Two-electron density-matrix bounds for the trimethine cyanine cation (C₃H₇N₂⁺), (10e, 10o)

The model geometry is planar C2v, with these bond lengths in Å: C1–N1, C3–N2 1.31; C1–C2, C2–C3 1.38; N1–H1, N2–H6 1.01; N1–H2, N2–H7 1.01; C1–H3, C3–H5 1.08; C2–H4 1.08. Angles: C3–C2–C1 122°, N1–C1–C2 124°, H3–C1–C2 119°, H1–N1–C1 121°, H2–N1–C1 122°. Dihedrals: C3–C2–C1–N1 180°, H1–N1–C1–C2 0°. H is the Coulomb Hamiltonian of 10 electrons in the 10 natural orbitals of a ¹A₁ CASSCF/cc-pVDZ solution, with 14 inner orbitals (7 a₁, 1 b₁, 6 b₂) kept full. This finite model is defined by its integrals in double precision, and its lower bounds say nothing about the continuum.

Orbitals (C2v labels; main atomic weights):
1 (a₂): π(C–N); N 2p 73%, C1/C3 2p 26%
2 (a₁): σ(C–C, C–H); C2 2s 43%, C1/C3 2p 38%
3 (a₁): σ(C2–H4); C2 2p 51%, H4 1s 38%
4 (b₂): σ(C–C); C2 2p 48%, C1/C3 2p 36%
5 (b₁): π(C–C); C2 2p 60%, C1/C3 2p 34%
6 (a₂): π*(C–N); C1/C3 2p 70%, N 2p 24%
7 (b₁): π*(C–C); C1/C3 2p 45%, C2 2p 37%, non-valence 12%
8 (a₁): σ*(C–C, C–H); C2 2s 50%, C1/C3 2p 17%, H4 1s 16%
9 (a₁): σ*(C2–H4); C2 2p 41%, H4 1s 37%
10 (b₂): σ*(C–C); C2 2p 47%, C1/C3 2p 26%

The determinant Φ with occupations |2222200000⟩ lies at −226.3882 hartree. E is H's lowest singlet eigenvalue, in millihartree (mEh) from there, and −E will be called the correlation energy. How closely does each positivity condition bound E, and what does it forbid?

Energy bounds are rounded outwards (lower ones down, upper ones up). The gaps and percentages that follow come from the printed numbers, and are rounded down where marked ≥.

⟨H⟩ is linear in the one- and two-electron density matrices (the moments), so its minimum under conditions that every state obeys is a lower bound, here certified in interval arithmetic. The minimizing moments are called the optimum. With annihilators a, occupations n = a†a and their total N, ⟨B†B⟩ ≥ 0 for any linear combination B of monomials aa (D), a†a† (Q) or a†a (G). For aaa (T1) or a†aa (T2), the three-electron terms cancel in ⟨B†B + BB†⟩ ≥ 0. The moments are spin-invariant, and obey the sum rules ⟨X(N − 10)⟩ = ⟨XS_z⟩ = 0 for X = 1 or a†a. So the 10 electrons form 15 singlet and 30 triplet pairs, as do the 10 holes. The 722 distinct moments fill blocks of these sizes.
operators | A₁ | A₂ | B₁ | B₂
D, Q, spin 0 | 19 | 12 | 12 | 12
D, Q, spin 1 | 9 | 12 | 12 | 12
G, spin 0 | 28 | 24 | 24 | 24
G, spin 1 | 28 | 24 | 24 | 24
T1, spin 1/2 | 84 | 82 | 82 | 82
T1, spin 3/2 | 24 | 32 | 32 | 32
T2, spin 1/2 | 256 | 248 | 248 | 248
T2, spin 3/2 | 108 | 114 | 114 | 114

H couples Φ by V = 82 mEh to a function with occupations |2222020000⟩ that lies Δ = 676 above it, so those two alone reach about Δ/2 − √(V² + Δ²/4) = −9.8. Full CI (4,956 ¹A₁ functions) gives a state Ψ with the leading weights |2222200000⟩ 0.942, |2222020000⟩ 0.0088, |2222002000⟩ 0.0062, |2221101001⟩ 0.0047, |2122101100⟩ 0.0041, |2202200020⟩ 0.0032 and occupations 1.991, 1.986, 1.979, 1.978, 1.947, 0.035, 0.029, 0.021, 0.018, 0.017. Ψ proves E ≤ −105.046 and is numerically exact, so a lower bound's gap to that is its own slack. Among cheaper upper bounds, CISD (99 functions) gives −99.3, CISDT (527 functions) gives −100.8 and CISDTQ (1,699 functions) gives −104.909.

In the ladder, Pauli caps each spin orbital at one electron. An eigenvalue is the least value of a condition's mean square over B with coefficients of norm 1, and the last column has those below −10⁻⁵ of the next two conditions, at each optimum.
conditions | E ≥ | gap | gap over −E | seconds | eigenvalues
D | −6078 | 5972.954 | 5686% | 0.2 | Q −3.9, G −19
D+Pauli | −4079 | 3973.954 | 3783% | 0.2 | Q −1.0, G −7.7
DQ | −1015 | 909.954 | 866% | 0.2 | G −3.9, T1 −0.50
DG | −136.2 | 31.154 | 30% | 0.3 | Q −0.033, T1 −0.032
DQG | −128.9 | 23.854 | 23% | 0.3 | T1 −0.0095, T2 −0.015
DQG+T1 | −113.89 | 8.844 | 8.4% | 0.9 | T2 −0.0040
DQG+T2 | −105.649 | 0.603 | 0.57% | 7.7 | –
DQG+T1+T2 | −105.649 | 0.603 | 0.57% | 8.4 | –

D alone lets orbital 4 [σ(C–C)] hold 4.82 electrons, and Pauli closes 33% of the D gap.

The D+Pauli optimum violates Q, for example on orbital 1 [π(C–N)]. For B = a†₁↑a†₁↓, B†B = (1−n₁↑)(1−n₁↓) = 1 − n₁↑ − n₁↓ + n₁↑n₁↓ has the mean 0.003 in Ψ, but −0.999 in that optimum. In all, Q closes 77% of the D+Pauli gap. Imposing this inequality alone gives E ≥ −3780, or 9.8% of the gain from Q.

The DQ optimum violates G, for example on orbitals 1 [π(C–N)], 5 [π(C–C)] and 7 [π*(C–C)]. Take B₁ = a†₁↑a₅↑ and B₂ = a†₁↑a₇↑.
rounded mean of | Ψ | DQ
B₁†B₁ = (1−n₁↑)n₅↑ = n₅↑ − n₁↑n₅↑ | 0.004 | −0.236
B₂†B₂ = (1−n₁↑)n₇↑ = n₇↑ − n₁↑n₇↑ | 0.001 | −0.314
B₁†B₂ = (1 − n₁↑)a†₅↑a₇↑ | 0.000 | 0.774
The last column's −0.314 for B₂ is already impossible, and the cross term makes it worse. For B = B₁ − B₂, ⟨B†B⟩ = −0.236 − 0.314 − 2×0.774 = −2.098, against 0.005 in Ψ. In all, G closes 97% of the DQ gap. Imposing this 2×2 block alone gives E ≥ −958, or 6.4% of the gain from G. All of G on these 3 orbitals gives E ≥ −855, or 18% of that gain.

The DG optimum violates Q, for example on orbitals 1 [π(C–N)] and 6 [π*(C–N)]. For B = a†₁↑a†₆↑, B†B = (1−n₁↑)(1−n₆↑) = 1 − n₁↑ − n₆↑ + n₁↑n₆↑ has the mean 0.001 in Ψ, but −0.005 in that optimum. In all, Q closes 23% of the DG gap. Imposing this inequality alone gives E ≥ −135.4, or 11% of the gain from Q. All of Q on these 2 orbitals gives E ≥ −134.6, or 22% of that gain.

The DQG optimum violates T1, for example on orbitals 1 [π(C–N)], 5 [π(C–C)] and 6 [π*(C–N)]. For B = a₆↑a₅↑a₁↑ (braces are anticommutators), {B†, B} = n₁↑n₅↑n₆↑ + (1−n₁↑)(1−n₅↑)(1−n₆↑) = 1 − n₁↑ − n₅↑ − n₆↑ + n₁↑n₅↑ + n₁↑n₆↑ + n₅↑n₆↑ has the mean 0.001 in Ψ, but −0.002 in that optimum. In all, T1 closes 63% of the DQG gap. Imposing this inequality alone gives E ≥ −128.7, or 1.3% of the gain from T1. All of T1 on these 3 orbitals gives E ≥ −128.7, or 1.3% of that gain.

The DQG optimum violates T2, for example on orbitals 5 [π(C–C)] and 6 [π*(C–N)]. For B = a†₆↓a₆↑a₅↑, {B†, B} = n₅↑n₆↑(1−n₆↓) + (1−n₅↑)(1−n₆↑)n₆↓ = n₆↓ + n₅↑n₆↑ − n₅↑n₆↓ − n₆↑n₆↓ has the mean 0.001 in Ψ, but −0.002 in that optimum. In all, T2 closes 97% of the DQG gap. Imposing this inequality alone gives E ≥ −128.7, or 0.9% of the gain from T2. All of T2 on these 2 orbitals gives E ≥ −128.7, or 0.9% of that gain.

The DQG+T1 optimum violates T2, for example on orbitals 1 [π(C–N)] and 7 [π*(C–C)]. For B = a†₁↓a₇↑a₁↑, {B†, B} = n₁↑(1−n₁↓)n₇↑ + (1−n₁↑)n₁↓(1−n₇↑) = n₁↓ − n₁↑n₁↓ + n₁↑n₇↑ − n₁↓n₇↑ has the mean 0.0004 in Ψ, but −0.0008 in that optimum. In all, T2 closes 93% of the DQG+T1 gap. Imposing this inequality alone gives E ≥ −113.81, or 1.0% of the gain from T2. All of T2 on these 2 orbitals gives E ≥ −113.81, or 1.0% of that gain.

The optima's moments, here and above, are uncertified. In this selection, n with no arrow counts both spins, and S is an orbital's spin.
rounded mean of | Ψ | DQG+T1+T2 | DQG+T1 | DQG | DQ
n₁ | 1.991 | 1.991 | 1.988 | 1.983 | 1.000
n₂ | 1.986 | 1.985 | 1.983 | 1.977 | 1.000
n₃ | 1.979 | 1.978 | 1.974 | 1.974 | 1.000
n₄ | 1.978 | 1.977 | 1.974 | 1.974 | 1.000
n₅ | 1.947 | 1.947 | 1.944 | 1.940 | 1.000
n₆ | 0.035 | 0.036 | 0.043 | 0.042 | 1.000
n₇ | 0.029 | 0.029 | 0.032 | 0.038 | 1.000
n₈ | 0.021 | 0.021 | 0.024 | 0.026 | 1.000
n₉ | 0.018 | 0.019 | 0.020 | 0.022 | 1.000
n₁₀ | 0.017 | 0.017 | 0.018 | 0.022 | 1.000
a†₆↑a†₆↓a₅↓a₅↑ | −0.093 | −0.093 | −0.096 | −0.093 | 0.014
a†₇↑a†₇↓a₅↓a₅↑ | −0.079 | −0.079 | −0.081 | −0.087 | −0.039
a†₉↑a†₉↓a₃↓a₃↑ | −0.058 | −0.058 | −0.060 | −0.061 | −0.450
S₅·S₇ | −0.006 | −0.006 | −0.005 | −0.006 | 0.002
S₅·S₆ | −0.005 | −0.005 | −0.005 | −0.007 | −0.078

So −105.649 ≤ E ≤ −105.046. CISD provably holds at least 99.3/128.9 ≥ 77.0% of the correlation energy by DQG, and 99.3/105.649 ≥ 93.9% by DQG+T1+T2.